Lower bounds from spin-reflection positivity for a seven-site piece of the triangular lattice in the extended Hubbard model

The sites, with one orbital each, lie on a triangular grid:

   1   2
 3       4   5
   6   7

The seven nearest-neighbour bonds are 1–2, 4–5, 6–7, 1–3, 2–4, 3–6 and 4–7. The Hamiltonian is H = −t Σ hᵢⱼ + U Σ nᵢ↑nᵢ↓ + V Σ (nᵢ − 1)(nⱼ − 1), where hᵢⱼ = Σσ (c†ᵢσ cⱼσ + h.c.) hops along a bond. Here t = 1, U = 6 and V = 1.5 on the bonds, so energies are in units of t.

E(M) is the lowest energy of this finite lattice model with seven electrons and Sᶻ = M, that is, with total spin at least M. We certify these energies and the spin gap.

Bounds are rounded outwards (lower ones down, upper ones up), unless marked ≈. Differences and percentages come from the printed numbers.

Sites 2, 3, 5 and 7 form one sublattice, against three in the other, and we start from half the difference, M = 1/2. Exchange particles and holes for the down spins, with a sign on one sublattice. A state becomes a 35×35 matrix W, indexed by the occupations a of four up electrons and b of four down holes. H acts as L(W) = TW + WT + D∘W, where T is the spinless hopping, ∘ multiplies entries, and D(a, b) = ½Σᵢⱼ Vᵢⱼ(aᵢ − bᵢ)(aⱼ − bⱼ) with Vᵢᵢ = 6. Moving one electron from site 1 to 2 costs D = 6 − 1.5 = 4.5. The matrix V has no eigenvalue below 2.84, so the cross term −a·Vb is minus a Gram matrix.

Replacing a Hermitian W by |W| can't raise that term and changes no other, so some lowest state has W₀ ⪰ 0 (Lieb). If W ≻ 0 and L(W) ⪰ eW, then E(1/2) tr(W₀W) = tr(W₀L(W)) ≥ e tr(W₀W). This matrix form of Barta's bound needs only 35×35 factorizations for 1,225 amplitudes. The one-electron levels are ±2.101, ±1.259, ±1 and 0. W = 1 has L(W) = 2T, so the lowest four give e ≈ 2×(−4.360) = −8.720. The best determinant found gives −2.90756 and a converged Lanczos vector −3.61872. Errors below are measured from the latter, as shares of the correlation energy between the two, 0.71116.

The matrix exp(−βT) is a projected spin-density-wave state, and multiplying its entries by exp(−gD), a Jastrow factor, keeps it positive. With tr W² = 1 and δ = 10⁻⁷ added to the diagonal, the largest e and the Rayleigh quotient bracket E(1/2) (a dash is below −100):

β | g = 0 | g = 0.05 | g = 0.1 | g = 0.2 | g = 0.3
0.2 | [−5.8, −2.3] | [−6.2, −2.0] | [−6.6, −1.7] | [−7.3, −1.1] | [−7.8, −0.7]
0.4 | [−6.5, −3.17] | [−4.7, −3.03] | [−5.2, −2.76] | [−6.2, −2.0] | [−7.0, −1.4]
0.5 | [−14, −3.17] | [−4.8, −3.24] | [−4.62, −3.06] | [−5.7, −2.4] | [−6.6, −1.7]
1 | [–, −2.2] | [−22, −3.00] | [−7.9, −3.40] | [−4.48, −3.30] | [−5.6, −2.6]
2 | [–, −1.1] | [−42, −2.2] | [−16, −2.97] | [−8.4, −3.48] | [−6.5, −3.05]
5 | [–, −0.8] | [−53, −1.9] | [−26, −2.75] | [−12.2, −3.40] | [−9.7, −3.10]

The best lower bound here, at β = 1 and g = 0.2, errs by 121%, and the best upper bound, at β = 2 and g = 0.2, by 20%. Lanczos vectors grown from W = 1 needn't be positive, so δ is tuned for their lower bounds.

steps | least eigenvalue of W | δ | E(1/2) ≥ | error | E(1/2) ≤ | error
4 | 0.004 | 0.1 | −4.55 | 131% | −3.268 | 49%
8 | 0.002 | 0.03 | −4.28 | 93% | −3.576 | 6.0%
12 | 0.006 | 0.01 | −4.02 | 56% | −3.6146 | 0.58%
16 | 0.005 | 0.003 | −3.74 | 17% | −3.61847 | 0.035%
24 | 0.005 | 3×10⁻⁴ | −3.6268 | 1.1% | −3.61871 | 0.0014%

After 70 Lanczos steps, W's eigenvalues begin 0.794, 0.310, 0.236, 0.214 and 0.188. With δ = 10⁻⁷ it proves −3.61873 ≤ E(1/2) ≤ −3.61872, in 0.02 s. Other sectors go the same way.

M | size of W | free electrons | E(M) ≥ | E(M) ≤ | E(M) − E(M − 1)
1/2 | 35 | −8.720 | −3.6188 | −3.6187 | –
3/2 | 21 | −6.720 | −2.8755 | −2.8754 | [0.7432, 0.7434]
5/2 | 7 | −4.202 | −1.6334 | −1.6333 | [1.2420, 1.2422]
7/2 | 1 | 0.000 | 0.0000 | 0.0000 | [1.6333, 1.6334]

So the ground state is a doublet, and the lowest state of higher spin is 0.7432 to 0.7434 above it, against 2.000 for free electrons.